The magnetization curve of the spin-(½, 1) XXZ comb with single-ion anisotropy

Each cell n ∈ ℤ has spins aₙ and bₙ of lengths ½ and 1 (ħ = 1), and

H = H₀ − h Sᶻ_total, with H₀ = Σₙ [aˣₙaˣₙ₊₁ + aʸₙaʸₙ₊₁ + 1.5 aᶻₙaᶻₙ₊₁ + 0.5 (aˣₙbˣₙ + aʸₙbʸₙ) + 0.75 aᶻₙbᶻₙ + (bᶻₙ)²].

Bound M, the ground state's Sᶻ per cell, for h ≥ 0.

Bounds on energies, M and h are rounded outwards (lower ones down, upper ones up). Widths come from the printed bounds.

Let e(h) be the ground-state energy per cell. At h = 1.5, the translates of

K = aˣ₁aˣ₂ + aʸ₁aʸ₂ + 1.5 aᶻ₁aᶻ₂ + 0.5 (aˣ₁bˣ₁ + aʸ₁bʸ₁) + 0.75 aᶻ₁bᶻ₁ + (bᶻ₁)² − 1.25 aᶻ₁ − 0.25 aᶻ₂ − 1.5 bᶻ₁

add up to H. The sectors of K begin at 4 for total Sᶻ = −2 (1 state), 0.778 for −1 (3), −1.164 for 0 (4), −1.4382 for 1 (3) and −0.5 for 2 (1). The lowest is a root of 32λ³ + 68λ² + 33λ + 2. So e(1.5) ≥ −1.439.

Below, L ≤ e comes in the same way from clusters of up to nine spins, with optimized weights. These are separate certificates, which are not printed, and L(1.5) = −1.132 improves on the bound from K. A matrix-product state with ⟨H₀⟩ ≤ ε and magnetization m (both rounded safely) gives e ≤ U = ε − hm, rounded up. Reversing all spins shows that M ≥ 0 for h > 0. A ground state at h is a trial state at h′, so (h′ − h)M ≤ U(h) − L(h′), and the best h′ on each side gives the last column. A cluster certificate proves M = 1.5 for h > 3.315.

h | ε | m | U | L | proved M
0 | −0.5878 | 0 | −0.5878 | −0.618 | within ±0.11
0.3 | −0.5802 | 0.0452 | −0.5937 | −0.624 | 0 to 0.19
0.6 | −0.5235 | 0.1635 | −0.6216 | −0.649 | 0.006 to 0.40
0.9 | −0.272 | 0.5 | −0.722 | −0.74 | 0.24 to 0.58
1.2 | −0.272 | 0.5 | −0.872 | −0.894 | 0.44 to 0.87
1.5 | 0.3336 | 0.9586 | −1.1043 | −1.132 | 0.70 to 1.11
1.8 | 0.4882 | 1.0543 | −1.4095 | −1.44 | 0.92 to 1.15
2.1 | 0.5834 | 1.1032 | −1.7333 | −1.767 | 1.00 to 1.19
2.4 | 0.6917 | 1.1513 | −2.0714 | −2.096 | 1.05 to 1.24
2.7 | 0.8335 | 1.2068 | −2.4248 | −2.442 | 1.09 to 1.30
3 | 1.0455 | 1.2809 | −2.7972 | −2.814 | 1.18 to 1.36
3.3 | 1.5749 | 1.447 | −3.2002 | −3.203 | 1.28 to 1.4994
3.6 | 1.75 | 1.5 | −3.65 | −3.65 | 1.5

The trial states stay at m ≈ 1/2 (1/3 of saturation) from h = 0.9 to 1.2, but with U − L up to 0.022 there, M is held only loosely. The trial state at h = 0.9 has, averaged over n, ⟨aᶻₙ⟩ = 0.067, ⟨bᶻₙ⟩ = 0.433, ⟨aˣₙaˣₙ₊₁ + aʸₙaʸₙ₊₁⟩ = −0.186, ⟨aᶻₙaᶻₙ₊₁⟩ = −0.113, ⟨aˣₙbˣₙ + aʸₙbʸₙ⟩ = −0.467, ⟨aᶻₙbᶻₙ⟩ = −0.157 and ⟨(bᶻₙ)²⟩ = 0.435.

At h = 1.2, the rows 0.9 and 1.5 give (−0.74 + 0.872)/0.3 ≤ M ≤ (−0.872 + 1.132)/0.3. That interval depends on the cluster (a run of sites in the order a₁, b₁, a₂, …) as follows. The row a₁b₁a₂ beats the −1.439 of K on the same cluster, because K has simple weights in place of the optimal ones.

best of up to three clusters of each length, by the sum of both L | L(0.9) | L(1.5) | M(1.2) | width, as a part of saturation | time
a₁b₁a₂ | −0.956 | −1.435 | 0 to 1.5 | 100% | 0.04 s
a₁…b₂ | −0.944 | −1.408 | 0 to 1.5 | 100% | 0.06 s
a₁…a₃ | −0.771 | −1.176 | 0.33 to 1.02 | 46% | 0.1 s
a₁…b₃ | −0.77 | −1.173 | 0.34 to 1.01 | 45% | 0.2 s
a₁…a₄ | −0.755 | −1.157 | 0.39 to 0.95 | 37% | 0.8 s
a₁…b₄ | −0.752 | −1.152 | 0.40 to 0.94 | 36% | 2 s
first table (up to 9 spins) | −0.74 | −1.132 | 0.44 to 0.87 | 29% | 5 s

The rounded table can't prove an exactly flat plateau, but it limits how wide one can be. A state of magnetization M has ⟨H₀⟩ ≥ L + hM for every row of the first table. To be a ground state it must lie at or below every trial energy, which is possible only between the fields listed here for chosen values of M.

M | ⟨H₀⟩ ≥ | lowest h | highest h
0 | −0.618 | 0 | (−0.5235 + 0.618)/0.1635 ≤ 0.58
1/2 | −0.29 | (−0.29 + 0.5235)/(0.5 − 0.1635) ≥ 0.69 | (0.3336 + 0.29)/(0.9586 − 0.5) ≤ 1.36
1 | 0.368 | (0.368 + 0.272)/(1 − 0.5) ≥ 1.28 | (0.5834 − 0.368)/(1.1032 − 1) ≤ 2.09